The C–Si spin correlation in HCSi⁻ from density matrices under an energy cap

HCSi⁻ is linear, in the order H–C–Si along z. It has C–H = 1.09 Å and C–Si = 1.65 Å. Ĥ is the Coulomb Hamiltonian of 10 electrons (12 more are frozen) in 9 orbitals: 5σ² 6σ² 7σ² 2π⁴ of Hartree–Fock (RHF) in aug-cc-pVDZ, and the 4 virtual combinations closest to the STO-3G space. Its rounded integrals define a finite-basis problem, not the continuum one. Energies are in mEh, with totals counted from E(RHF) = −327.290 Eh. The Fock levels are 5σ −641 (59% on C), 6σ −412 (46% on C), 7σ −168 (84% on Si), 2π −90 (61% on C), 3π 466 (61% on Si), 8σ 708 (38% on C) and 9σ 1017 (45% on C). Percentages are uncertified weights of orbitals on atoms and, below, of vectors in excitations i → a of the RHF determinant (only the largest are listed).

ψ is the lowest of 1436 ¹A₁ states (in C₂v), and A is the C–Si spin correlation, the scalar product of the valence spins on the two atoms. Operators are projected on these states. Atomic orbitals are the valence STO-3G functions, projected on the active orbitals and Löwdin-orthogonalized. Enclose ⟨A⟩ in ψ by semidefinite programs over the 570 elements of the one- and two-electron density matrices, given the electron number N, the spin S and an upper bound U on the energy. Bounds are rounded outwards. Widths are taken from the printed bounds; other table entries, intermediate steps and diagnostics use unrounded values.

On the ¹A₁ states, verified factorizations give A₋ = −6 ≤ A ≤ A₊ = 0. Every state has ⟨O†O⟩ ≥ 0 for O ~ aa (D), a†a† (Q) and a†a (G), and ⟨O†O + OO†⟩ ≥ 0 for aaa (T1) and a†aa (T2). For O ~ a†a that keep its spin and spatial symmetry, the eigenstate ψ also obeys 12 Brillouin equations ⟨[Ĥ, O]⟩ = 0 (B) and, being the lowest, stability, ⟨[O†, [Ĥ, O]]⟩ ≥ 0 (St). So ⟨A⟩ lies between the extremes of A over all density matrices that pass these tests and have ⟨Ĥ⟩ ≤ U; no gap is needed. With U = −99.14, from full CI, verified dual solutions give these intervals, whose widths are in units of 0.316, the distance from RHF's −1.058 to the uncertified true −1.374:
conditions | largest block | seconds | energy ≥ | ⟨A⟩ | width
D and occupations ≤ 2 | 21 | 1.1 | −3906 | [−9.59, 7.51] | 54
DQ | 21 | 1.1 | −750 | [−3.94, 1.96] | 19
DQG | 33 | 2.8 | −117 | [−1.82, −1.02] | 2.5
DQG + B | 33 | 2.8 | −117 | [−1.81, −1.03] | 2.5
DQG + T1 + T2 | 245 | 120 | −99.80 | [−1.46, −1.30] | 0.51
DQG + T1 + T2 + B | 245 | 120 | −99.80 | [−1.46, −1.30] | 0.51

B removes under 3% of the DQG width. It cannot raise the energy bound, since the relaxed set is closed under orbital rotations. T1 and T2 take the distance from that bound to U from 17.86 to 0.66, for which a square-root law predicts a width of 0.8×√(0.66/17.86) ≈ 0.15; it is 0.16. Keeping occupations between 0 and 2, DQG + B gives [−1.83, −1.00] without D, [−2.04, −0.92] without Q and [−3.86, 1.95] without G.

On states of this N and S, with the squares O†O sorted by O's spin, the DQG certificates read, with rounded multipliers, A + 1.82 ⪰ 0.0119(U − Ĥ) + squares, whose mean in ψ includes 36% from singlet G, 32% from triplet G and 28% from singlet Q; and −1.02 − A ⪰ 0.0111(U − Ĥ) + squares, whose mean in ψ includes 38% from singlet G, 36% from triplet G and 16% from singlet Q. DQG's extreme one-electron density matrices (uncertified) differ most in:
element | at the minimum | in ψ | at the maximum
3π (one orbital) | 0.130 | 0.058 | 0.056
2π (one orbital) | 1.878 | 1.947 | 1.951
2π–3π | 0.033 | 0.010 | −0.0004
5σ–8σ | 0.020 | 0.008 | −0.011
The minimum has |⟨[Ĥ, O]⟩| = 38 for the rotation of 2π into 3π, and a violated doublet T2 condition, led by a†(8σ) a(9σ) a(6σ). The maximum has |⟨[Ĥ, O]⟩| = 26 for the rotation of 5σ into 8σ, and a violated doublet T2 condition, led by a†(7σ) a(7σ) a(3π).

Looser caps give these intervals, beside the extremes over genuine states under the same cap:
cap U | all ¹A₁ states (uncertified) | DQG | DQG + B | DQG + B + St
none | – | [A₋, 0.19] | [−5.52, 0.19] | [−5.45, 0.19]
0 (RHF) | [−2.37, −0.62] | [−2.52, −0.52] | [−2.48, −0.53] | [−2.48, −0.53]
−91.7 (CISD) | [−1.63, −1.14] | [−1.90, −0.95] | [−1.89, −0.95] | [−1.89, −0.95]
−99.14 (full CI) | [−1.383, −1.365] | [−1.82, −1.02] | [−1.81, −1.03] | [−1.81, −1.03]

The RHF value, −1.058, is first excluded by DQG + T1 + T2, and that proves that correlation in this space lowers ⟨A⟩ by 0.24 to 0.41. ⟨A⟩ is negative, as DQG is the first to prove.